Glauber dynamics of the Ising antiferromagnet in a field on the two-leg ladder

Every site of the two-leg ladder (each site has 2 leg bonds and 1 rung bond) has a spin + or −. A configuration's weight has a factor 2/5 per bond with equal spins and 5 per +. At rate 1 each site is redrawn given the rest. Bound the generator's least nonzero decay rate Δ, for all large periodic systems whose length is a multiple of 6 cells.

All bounds and ranges are rounded outwards (lower limits down, upper ones up). The percentage width comes from the printed bounds.

Dobrushin's bound. A one-site difference between two coupled copies heals at rate 1. It spreads to a neighbour no faster than its influence, the total variation by which it changes that neighbour's law. So Δ ≥ 1 − Σ influence. Throughout, outside neighbours are treated as independent, even if shared or adjacent, which only adds cases. A site's law, as one neighbour (the partner) changes, with one row for each value of its odds:
other neighbours | odds +:− without the partner | P(+) if the partner is +, − | influence
leg bond:
leg +, rung + | 4:5 | 8/33, 2/3 | 14/33
leg +, rung − | 5:1 | 2/3, 25/27 | 7/27
leg −, rung − | 125:4 | 25/27, 625/633 | 350/5697
rung bond:
leg ++ | 4:5 | 8/33, 2/3 | 14/33
leg +− | 5:1 | 2/3, 25/27 | 7/27
leg −− | 125:4 | 25/27, 625/633 | 350/5697
Here 1 − (2·14/33 + 1·14/33) is −3/11, so it fails.

Pairs. Minus the generator is a sum H of projectors hₓ = 1 − (conditional average over site x), which commute unless adjacent, so H² ≥ H + Σ{h,h′} over bonds. Also {h,h′} ≥ −c(h + h′), with c the two sites' maximal correlation given the rest. The largest distinct values:
bond | their odds without each other | joint weights | c²
leg | 4:5, 4:5 | [[16,50], [50,25]] | 2100²/(66·75·66·75) = 196/1089
rung | 4:5, 4:5 | [[16,50], [50,25]] | 2100²/(66·75·66·75) = 196/1089
So the largest c on each bond equals the largest influence, and this gains nothing on Dobrushin.

The coefficient of h may depend on the other sites, which h leaves alone. An exact check shows {h,h′} + ah + a′h′ ≥ 0 with these a, listed by the site's odds without its partner, for partner +, −:
leg bond: 4:5 → 0.325, 0.498; 5:1 → 0.238, 0.458; 125:4 → 0.059, 0.286
rung bond: 4:5 → 0.324, 0.498; 5:1 → 0.238, 0.456; 125:4 → 0.057, 0.402
Over its bonds, a site's a add up to 2·0.325 + 0.324 = 0.974 amid leg ++, rung +; 0.498 + 0.238 + 0.238 = 0.974 amid leg +−, rung +; 2·0.238 + 0.498 = 0.974 amid leg ++, rung −; 0.458 + 0.059 + 0.456 = 0.973 amid leg +−, rung −; 2·0.458 + 0.057 = 0.973 amid leg −−, rung +; 2·0.286 + 0.402 = 0.974 amid leg −−, rung −. The largest possible sum is 0.974, so Δ ≥ 0.026.

Clusters. A semidefinite program shares the products in H² among the bonds and the connected sets of k sites, so that each set's Σb{h,h′} + Σah is ≥ 0 for every boundary. Then Δ ≥ 1 − Σa, summed over the sets that contain a site.
k | shapes | boundary cases | Δ ≥ (each a constant) | Δ ≥ (each a depends on the neighbours) | unknowns in the latter | seconds
2 | 2 | 12 | fails (≈ −0.27) | 0.0282 | 12 | 0.02
3 | 2 | 42 | fails (≈ −0.12) | 0.0578 | 49 | 0.08
4 | 5 | 115 | 0.0658 | 0.0929 | 115 | 0.7
5 | 6 | 318 | 0.0799 | 0.108 | 248 | 15
Without the positive products of non-neighbours, k = 5 gives 0.0648.

Upper bound. Δ ≤ ⟨H²⟩/⟨H⟩ for any test function. Take Σεₓuₓ, with u = 1, −1 on +, − and ε alternating in sign. With dₓ = hₓuₓ, the ratio is 1 + 2Σ_bonds Re(ε*ε′)⟨dd′⟩/Σ_sites |ε|²⟨d²⟩. Each average lies between its extremes over all boundary conditions of a surrounding patch:
patch | ⟨d²⟩ | ⟨dd′⟩ leg | ⟨dd′⟩ rung | Δ ≤
6 sites (0.01 s) | 0.375 to 0.731 | 0.106 to 0.281 | 0.125 to 0.241 | 0.539
10 sites (0.01 s) | 0.478 to 0.668 | 0.116 to 0.192 | 0.138 to 0.159 | 0.447
14 sites (0.02 s) | 0.535 to 0.629 | 0.139 to 0.181 | 0.15 to 0.156 | 0.320
20 sites (0.5 s) | 0.568 to 0.606 | 0.148 to 0.161 | 0.1516 to 0.1523 | 0.262
Per cell, the last is 1 + (−4·0.148 − 2·0.1516)/(2·0.606). So 0.108 ≤ Δ ≤ 0.262, a width of 59% of the upper bound.